A quantum dot of 22 unit cubes in three layers

Layer 1:
· · · ·
A B C D
E F G ·
H I · ·

Layer 2:
· J · ·
K L M N
O P Q ·
R S T ·

Layer 3:
· · · ·
U · · ·
V · · ·
· · · ·

Layers are stacked along z, with x to the right and y up the page. Bound the lowest eigenvalue λ of the continuum −∇² in the union of A to V, with ψ = 0 on its surface. How much does λ rise when one cube is removed?

Bounds, including those on each rise, are rounded outwards (lower ones down, upper ones up). Gaps and rises come from the printed bounds.

Enlarging the dot lowers λ, so the enclosing 4×4×3 box gives λ ≥ π²(1/16 + 1/16 + 1/9) ≥ 2.330. The ball of the same volume 22, with a radius just under 1.7383, lies lower too (Faber–Krahn), so λ ≥ π²/1.7383² ≥ 3.266. Along a wall-to-wall chord of length ℓ, the kinetic energy is at least π²/ℓ² per unit probability. Summed over the axis-parallel chords through a point, 1/ℓ² is 1/16 + 1/9 + 1/9 = 41/144 in A and K; 1/9 + 1/9 + 1/9 = 1/3 in E and O; 1/16 + 1/16 + 1/4 = 3/8 in L; 1/16 + 1/9 + 1/4 = 61/144 in B, M, P and S; 1/9 + 1/9 + 1/4 = 17/36 in F, Q and R; 1/16 + 1/4 + 1/4 = 9/16 in C; and no less in D, G, H, I, J, N, T, U and V. So λ ≥ 41π²/144 ≥ 2.810.

A plane section, which costs at least its own lowest level (certified separately), can replace two of the chords. Each cube then pays for its section and for the chord normal to it.

normal | sections and their lower bounds | a cheapest cube | λ ≥
x | AEHKORUV 2.72; BFIJLPS 3.49; CGMQT 4.69; DN 12.33 | A: 2.72 + π²/16 | 3.33
y | ABCDKLMNU 3.04; EFGOPQV 3.47; HIRST 4.69; J 19.73 | L: 3.04 + π²/16 | 3.65
z | JKLMNOPQRST 2.08; ABCDEFGHI 2.69; UV 12.33 | K: 2.08 + π²/9 | 3.17

The inscribed 3×2×2 box ABCEFGKLMOPQ gives λ ≤ 11π²/18 ≤ 6.032. A better trial state mixes the normalized ground states of four boxes, each extended by zero: u₁ on ABCEFGKLMOPQ (3×2×2, level 6.032), u₂ on ABEFHIKLOPRS (2×3×2, level 6.032), u₃ on KLMOPQRST (3×3×1, level 12.07) and u₄ on AEKOUV (1×2×3, level 13.44). Where they overlap, (∫uᵢuⱼ, ∫∇uᵢ·∇uⱼ) is (0.656, 3.06) for u₁u₂; (0.486, 2.27) for u₁u₃ and u₂u₃; (0.290, 1.36) for u₁u₄; (0.394, 1.84) for u₂u₄; (0.207, 0.684) for u₃u₄. These are rounded to the safe side, and ψ = 10u₁ + 10u₂ + u₃ + u₄ has ∫ψ² ≥ 366.734 and ∫|∇ψ|² ≤ 2000.078, so λ ≤ 5.454.

Hersch's method gives each shared face its own number p, and adds p∫ψ² over that face to the energy on one side and −p∫ψ² on the other, which changes nothing in total. Each cube then separates into intervals with these Robin coefficients at their ends (∞ at walls), and λ is at least the lowest cube's level. The table gives each interval's two coefficients and its ground state, with rounded constants and coordinates measured within the cube, and adds up the exact levels, each rounded down.

cube | x ends: ground state | y | z | level ≥
A | (∞, −0.6): sin(1.05x) | (−0.4, ∞): sin(1.26(1−y)) | (∞, −0.2): sin(1.43z) | 1.10 + 1.59 + 2.05 = 4.74
B | (0.6, 0.6): cos(1.04x − 0.52) | (−0.3, ∞): sin(1.35(1−y)) | (∞, −0.3): sin(1.35z) | 1.08 + 1.82 + 1.82 = 4.72
C | (−0.6, 2.8): sin(0.545(1−x) + 0.19) | (−0.3, ∞): sin(1.35(1−y)) | (∞, 0.1): sin(1.63z) | 0.29 + 1.82 + 2.66 = 4.77
D | (−2.8, ∞): sinh(2.78(1−x)) | (∞, ∞): sin(πy) | (∞, 0.1): sin(1.63z) | −7.72 + 9.86 + 2.66 = 4.80
E | (∞, −0.4): sin(1.26x) | (0.6, 0.4): cos(0.956y − 0.56) | (∞, −0.1): sin(1.50z) | 1.59 + 0.91 + 2.26 = 4.76
F | (0.4, 1.1): cos(1.12x − 0.34) | (1.1, 0.3): cos(1.07y − 0.80) | (∞, −0.1): sin(1.50z) | 1.25 + 1.14 + 2.26 = 4.65
G | (−1.1, ∞): sinh(0.553(1−x)) | (∞, 0.3): sin(1.74y) | (∞, −0.2): sin(1.43z) | −0.31 + 3.03 + 2.05 = 4.77
H | (∞, −0.5): sin(1.17x) | (∞, −0.6): sin(1.05y) | (∞, −0.1): sin(1.50z) | 1.35 + 1.10 + 2.26 = 4.71
I | (0.5, ∞): sin(1.84(1−x)) | (∞, −1.1): sinh(0.553y) | (∞, −0.3): sin(1.35z) | 3.37 − 0.31 + 1.82 = 4.88
J | (∞, ∞): sin(πx) | (−3.8, ∞): sinh(3.80(1−y)) | (∞, ∞): sin(πz) | 9.86 − 14.42 + 9.86 = 5.30
K | (∞, −0.4): sin(1.26x) | (−0.4, ∞): sin(1.26(1−y)) | (0.2, 2.5): sin(1.26(1−z) + 0.47) | 1.59 + 1.59 + 1.58 = 4.76
L | (0.4, 0.7): cos(0.995x − 0.38) | (−0.5, 3.8): sin(0.807(1−y) + 0.21) | (0.3, ∞): sin(1.74(1−z)) | 0.99 + 0.65 + 3.03 = 4.67
M | (−0.7, 2.7): sin(0.257(1−x) + 0.095) | (0, ∞): cos(πy/2) | (−0.1, ∞): sin(1.50(1−z)) | 0.06 + 2.46 + 2.26 = 4.78
N | (−2.7, ∞): sinh(2.67(1−x)) | (∞, ∞): sin(πy) | (−0.1, ∞): sin(1.50(1−z)) | −7.16 + 9.86 + 2.26 = 4.96
O | (∞, −0.2): sin(1.43x) | (0.9, 0.4): cos(1.06y − 0.70) | (0.1, 2.9): sin(1.25(1−z) + 0.41) | 2.05 + 1.12 + 1.55 = 4.72
P | (0.2, 0.7): cos(0.889x − 0.22) | (0.9, 0.5): cos(1.11y − 0.68) | (0.1, ∞): sin(1.63(1−z)) | 0.78 + 1.22 + 2.66 = 4.66
Q | (−0.7, ∞): sin(0.921(1−x)) | (1.7, 0): cos(1.03(1−y)) | (0.2, ∞): sin(1.69(1−z)) | 0.84 + 1.05 + 2.85 = 4.74
R | (∞, −0.3): sin(1.35x) | (∞, −0.9): sin(0.542y) | (0.1, ∞): sin(1.63(1−z)) | 1.82 + 0.29 + 2.66 = 4.77
S | (0.3, 1.7): cos(1.20x − 0.24) | (∞, −0.9): sin(0.542y) | (0.3, ∞): sin(1.74(1−z)) | 1.44 + 0.29 + 3.03 = 4.76
T | (−1.7, ∞): sinh(1.55(1−x)) | (∞, −1.7): sinh(1.55y) | (∞, ∞): sin(πz) | −2.42 − 2.42 + 9.86 = 5.02
U | (∞, ∞): sin(πx) | (−0.6, ∞): sin(1.05(1−y)) | (−2.5, ∞): sinh(2.46(1−z)) | 9.86 + 1.10 − 6.08 = 4.88
V | (∞, ∞): sin(πx) | (∞, 0.6): sin(1.88y) | (−2.9, ∞): sinh(2.88(1−z)) | 9.86 + 3.53 − 8.31 = 5.08

Hence λ ≥ 4.65, set by F, which beats the planes' 3.65. Subdividing tightens this. Each row below uses the optimal p on its grid for the lower bound, and Rayleigh–Ritz with piecewise triquadratic functions for the upper one. Graded parts grow as 1:3:5 from both ends.

parts per side | numbers p | functions | lower | upper | gap/upper | time
1 | 37 | 81 | 4.73 | 5.02 | 5.8% | 10 ms
2 equal | 412 | 987 | 4.81 | 4.97 | 3.2% | 70 ms
4 equal | 3760 | 9495 | 4.872 | 4.945 | 1.5% | 1.3 s
4 graded | 3760 | 9495 | 4.890 | 4.940 | 1.0% | 1.3 s
6 graded | 13212 | 33971 | 4.911 | 4.937 | 0.53% | 13 s

Removing a cube can only raise λ. The same method encloses the new level, here for seven of the cubes, favouring the well-occupied ones, beside the (uncertified) probability that each held before. Rises are measured from [4.911, 4.937].

removed | probability | lower | upper | rise
E | 7.7% | 6.08 | 6.21 | 23% to 27%
F | 17% | 8.15 | 8.43 | 65% to 72%
G | 3.1% | 5.488 | 5.551 | 11% to 14%
K | 3.8% | 5.56 | 5.68 | 12% to 16%
L, which cuts off J | 9.2% | 6.25 | 6.38 | 26% to 30%
O | 9.3% | 6.15 | 6.27 | 24% to 28%
P | 19% | 8.61 | 8.90 | 74% to 82%